8 + 6 unequal charges on the sphere S² with the logarithmic repulsion −ln r

14 classical particles lie on the unit sphere in ℝ³: 8 of kind A with charge q = 1 and 6 of kind B with charge q = 6. A pair at chord distance r has the energy qq′ times −ln r. Enclose the lowest total energy E₀.

Bounds are rounded outwards (lower ones down, upper ones up). Unless stated otherwise, gaps come from the printed bounds, and shares of the gap are rounded so that they add up.

With t = x·y = 1 − r²/2, two unit charges have f(t) = −½ ln(2 − 2t). The zonal polynomials of S² are P₁ = t, P₂ = (3t² − 1)/2, P₃ = (5t³ − 3t)/2, P₄ = (35t⁴ − 30t² + 3)/8, … By the addition theorem, Σ_ij z_i z_j P_k(t_ij) ≥ 0 for any weights z.

First take z = q. Then any h = Σ c_k P_k ≤ f with c₁, c₂, … ≥ 0 gives E₀ ≥ [1936c₀ − 224h(1)]/2, as Σq = 44 and Σq² = 224. That is the Delsarte–Yudin problem for M = 121/14 ≈ 8.643 equal particles. If their low multipoles vanished, a particle's partners would have Σ t^j = M⟨t^j⟩ − 1, with the uniform average ⟨t^j⟩, that is −1, 1.881, −1, 0.7286, … The best h of degree m touches f at the nodes t of their Gauss or Radau rule, with weights w, and proves 112 Σ w f. The table uses the unrounded t and w.
m | t (w) | f(t) | lower bound
1 | −0.131 (7.64) | −0.4081 | −349.3
2 | −1 (1.78), 0.133 (5.87) | −0.6931, −0.2754 | −319.0
3 | −0.701 (3.16), 0.271 (4.49) | −0.6123, −0.1888 | −311.35

A single h touches f at the same t for all pairs, whatever their charges. Instead give pairs of the kinds a and b their own h_ab = c_ab + Σ G_k[a, b] P_k ≤ f. If the matrices G_k are positive semidefinite, each multipole term T_k = ½ Σ_ij q_i q_j G_k[a_i, a_j] P_k(t_ij) is nonnegative, and E is a constant plus Σ_pairs qq′(f − h_ab) + Σ T_k. A certificate of degree 4, checked in interval arithmetic, is
h_AA = −0.23445 + 0.6881 P₁ + 0.3222 P₂ + 0.1898 P₃ + 0.097 P₄
h_AB = −0.2409 + 0.6224 P₁ + 0.233 P₂ + 0.0841 P₃ + 0.0171 P₄
h_BB = −0.26388 + 0.563 P₁ + 0.1685 P₂ + 0.0383 P₃ + 0.0031 P₄
The G_k pass an exact positivity test, with determinants 1.9×10⁻⁵, 1.7×10⁻⁶, 0.00020, 8.3×10⁻⁶. The constant is qq′c_ab for each pair, less ½q² Σ_k G_k[a, a] for each particle:
E₀ ≥ 28 × (−0.23445) + 288 × (−0.2409) + 540 × (−0.26388) − 4 × 1.2971 − 108 × 0.7729 = −307.1006.

Semidefinite programs give the best certificates. The middle columns are the dual optimum's nearest shell with at least 0.05 partners, as t (partners), and are uncertified.
degree | A around A | A around B | B around B | lower bound | seconds
1 | 0.074 (7) | −0.048 (8) | −0.186 (5) | −348.3 | 0.07
2 | 0.433 (6.57) | 0.256 (5.71) | 0.037 (4.01) | −317.2 | 0.1
4 | 0.777 (3.8) | 0.447 (3.87) | 0.115 (3.46) | −307.08 | 0.1
5 | 0.802 (3.07) | 0.47 (3.83) | 0.107 (3.49) | −306.689 | 0.1
6 | 0.827 (2.01) | 0.499 (3.9) | 0.111 (3.26) | −306.202 | 0.2
10 | 0.844 (1.38) | 0.532 (3.65) | 0.112 (3.09) | −305.866 | 0.3
18 | 0.845 (1.36) | 0.532 (3.67) | 0.112 (3.08) | −305.866 | 0.7

The best of 800 numerical descents (point group Cs) has its nearest pairs in these ranges (up to four in a row).
pairs | t (partners) | energy of all such pairs
A around A | 0.88 to 0.86 (1.25), 0.8 to 0.76 (0.75), 0.53 to 0.49 (0.75), 0.34 (0.5) | −3.3300
A around B | 0.56 to 0.48 (3.17), 0.24 (0.33), 0.09 to 0.07 (0.5), −0.09 to −0.13 (0.67) | −85.4473
B around B | 0.16 to 0.12 (3), −0.33 (0.33), −0.46 (0.67), −0.9 to −0.93 (1) | −216.9386
So −305.866 ≤ E₀ ≤ −305.715. Relative to the correlation energy (the 140.4 saved over random positions), the gap is 4.0% with a single h of degree 3, and with matrices 30% at degree 1, 8.2% at 2, 0.97% at 4, 0.69% at 5, 0.35% at 6, 0.11% at 10 and 0.11% at 18.

From unrounded values, the last gap comes from T₇ (18%), f − h on AB pairs (16%), T₆ (15%), T₈ (14%) and other terms, each no larger (37% in all). In the degree-18 certificate, the top eigenvectors of G₁, G₂, …, times the charges, weight a B 5.31, 4.05, 2.46, 0.83, −0.52, −1.35, −1.47, −0.81 times as much as an A, against the charge ratio 6.